The mixture A₃B₂ in a one-dimensional trap, with Gaussian forces

Three bosons A of mass 1 and two bosons B of mass 2 move in ℝ, each with p²/2m + ½mx² (ħ = ω = 1). A pair at distance r has V = 0 for AA, V = 8 exp(−r²) for AB and V = 0 for BB. E is the ground-state energy.

Bounds, including those on the pairs' levels, are rounded outwards (lower ones down, upper ones up). The gap and percentages come from the printed numbers.

The total mass is 3 + 4 = 7. Post's identity makes H − 1/2 a sum of pair terms ½wp² + ½kr² + V, with k = mm′/7 and w = (m + m′)²/(7mm′). Bazley's projection certifies their levels.
pair | number | k | w | √(wk) | first order | level ≥
AA | 3 | 1/7 | 4/7 | 0.2857 | 0.1429 + 0 | 0.1428
AB | 6 | 2/7 | 9/14 | 0.4286 | 0.2143 + 5.0596 | 1.2857
BB | 1 | 4/7 | 4/7 | 0.5714 | 0.2857 + 0 | 0.2857
So E ≥ 0.5 + 3 × 0.1428 + 6 × 1.2857 + 0.2857 = 8.9283.

The internal kinetic energy of A₃ and B₂ can be reshared, since any normalized mix of pᵢ − P/N, pⱼ − P′/N′ and two species' relative momentum is conjugate to r, with P and P′ their total momenta. A share s from N bosons of total mass M gives like pairs w = 4s/M, and n unlike pairs √w = Σ√(s(N − 1)²/Mn) + √((M + M′)²/7MM′n). A gives 0.11 (was 3/7) to AA and 0.89 (was 4/7) to AB; B gives 0.82 (was 3/7) to AB and 0.18 (was 4/7) to BB (0.22 s to optimize).
pair | w, rounded down | √(wk) | first order | level ≥
AA | 0.11 × 4/3 ≥ 0.14666 | 0.1447 | 0.0724 + 0 | 0.0723
AB | [√(0.89 × 2/9) + √(0.82 × 1/24) + √(7/72)]² ≥ 0.88617 | 0.5032 | 0.2516 + 4.8144 | 1.3787
BB | 0.18 × 1 ≥ 0.18000 | 0.3207 | 0.1604 + 0 | 0.1603
Now E ≥ 0.5 + 3 × 0.0723 + 6 × 1.3787 + 0.1603 = 9.1494.

From above take exp(−½Σar²), with a = 0.21 for AA, 0.0135 for AB and 0.736 for BB. A pair has ⟨r²⟩ = (1/2)R and ⟨exp(−r²)⟩ = (1 + R)^(−1/2), where R is its resistance in a network of conductances a. Modes within A have stiffness 3 × 0.21 + 2 × 0.0135 = 0.657 and within B have stiffness 3 × 0.0135 + 2 × 0.736 = 1.5125. Energies are rounded up.
pair | R | (1/4)a(1/m + 1/m′) | (1/4)kR | ⟨V⟩ | all such pairs
AA | 2/0.657 ≈ 3.044 | 0.1050 | 0.1088 | 0 | 0.6414
AB | (2/3)/0.657 + (1/2)/1.5125 + 1/0.08100 ≈ 13.691 | 0.0051 | 0.9780 | 2.0873 | 18.4224
BB | 2/1.5125 ≈ 1.32231 | 0.1840 | 0.1890 | 0 | 0.3730
With the centre of mass, E ≤ 19.9368.

So 9.1494 ≤ E ≤ 19.9368. The gap 10.7874 is 86% of the trial state's Σ|⟨V⟩| = 12.5, and resharing closed 2% of Post's. Gaussians of the unrounded widths overshoot the reshared levels by totals of 0.1456 for AA, 10.2167 for AB and 0.0627 for BB, leaving 0.3624 for the trial state's extra kinetic energy and rounding.

Changing only AB gives:
V for AB | A's share to AB | Post | reshared | upper
−8 exp(−r²) | 0.981 | −37.792 | −36.547 | −36.516
4 exp(−r²) | 0.86 | 7.997 | 8.147 | 12.981
16 exp(−r²) | 0.91 | 9.807 | 10.080 | 30.985